The mean repulsion in the lowest ⁴P° level of Fe²³⁺, from bounds on energies

Fe²³⁺ has three electrons around a clamped point nucleus of charge Z = 26. In the continuum, H = Σᵢ(pᵢ²/2 − 26/rᵢ) + Σᵢ<ⱼ 1/rᵢⱼ hartree. The sector ⁴P° has spin 3/2, L = 1 and odd parity, with multiplets at E₁ ≤ E₂ ≤ …. Enclose the mean of A = Σᵢ<ⱼ 1/rᵢⱼ in the exact state at E₁.

Bounds are rounded outwards (lower ones down, upper ones up), with the last percentage rounded down. Widths and that percentage come from the printed numbers.

Let E(s) be the lowest ⁴P° level of H + sA. Using the exact state as a trial function for it gives E(s) ≤ E₁ + s⟨A⟩. So an upper bound on E₁ and a lower bound on E(s) confine ⟨A⟩, from below if s > 0 and from above if s < 0. With 300 Gaussians exp(−Σ aᵢⱼ rᵢ·rⱼ) times one component of a vector u, with u linear in the rᵢ, projected on ⁴P°, E₁ ≤ −493.034875. That state has ⟨A⟩ = 13.721, which isn't a bound. A separate calculation gives E₁ ≥ −493.036 and E₂ ≥ −450.440.

The free step is s = −1, where the sector begins with 1s2s2p at −507. It gives ⟨A⟩ ≤ 13.966. For comparison, unscreened orbitals (1s2s2p) have, in Slater integrals, F⁰(1s,2s) − G⁰(1s,2s) + F⁰(1s,2p) − G¹(1s,2p)/3 + F⁰(2s,2p) − G¹(2s,2p)/3 = (17/81 − 16/729 + 59/243 − 112/6561 + 83/512 − 15/512)Z ≈ 0.5465Z = 14.209.

Smaller steps need Temple's inequality, and so a lower bound ρ on the second level of H + sA. For s > 0, A ≥ 0 lets ρ stay at −450.440. For s < 0, H + sA = (1 − |s|)H + |s|(H − A), so ρ = −450.440(1 − |s|) − 507|s| will do. We reoptimize the Gaussians for each s, and use the form of the inequality that weights the residual by inverse kinetic energy, in ball arithmetic. The sixth column is the width of E(s)'s enclosure divided by the size of s.
s | ρ | E(s) ≤ | E(s) ≥ | ⟨A⟩ | width per step | seconds
−0.3 | −467.408 | −497.173155 | −497.173708 | ≤ 13.7962 | 0.0018 | 15
−0.1 | −456.096 | −494.409395 | −494.409900 | ≤ 13.7503 | 0.0051 | 14
−0.03 | −452.137 | −493.446715 | −493.447213 | ≤ 13.7446 | 0.017 | 13
−0.01 | −451.006 | −493.172106 | −493.172602 | ≤ 13.7727 | 0.050 | 13
0.01 | −450.440 | −492.897695 | −492.898177 | ≥ 13.6698 | 0.048 | 13
0.03 | −450.440 | −492.623478 | −492.623982 | ≥ 13.6964 | 0.017 | 13
0.1 | −450.440 | −491.665279 | −491.665717 | ≥ 13.6915 | 0.0044 | 14
0.3 | −450.440 | −488.940871 | −488.941441 | ≥ 13.6447 | 0.0019 | 13

The best steps are 0.03 and −0.03, so 13.6964 ≤ ⟨A⟩ ≤ 13.7446, a width of 0.35% of 13.721. At s = 0 the same inequality gives E₁ ≥ −493.035367, a width of only 4.9×10⁻⁴. The upper bounds at s = 0 and ±0.3 bend as −0.25s², so a step costs about 0.25|s| + 4.9×10⁻⁴/|s|. That is least at |s| = 0.044, where the two sides add up to 0.044, against the actual 0.048.

With −493.035367 ≤ E₁ ≤ −493.034875, the virial theorem 2E₁ = ⟨A⟩ − 26⟨Σ1/rᵢ⟩ puts ⟨Σ1/rᵢ⟩ in [38.4525, 38.4545], against 39.00 without repulsion. By Jensen's inequality the mean distance between two electrons is at least 3/13.7446 ≥ 0.218, and the trial state's is 0.273. The unscreened 14.209 is at least 3.3% too high.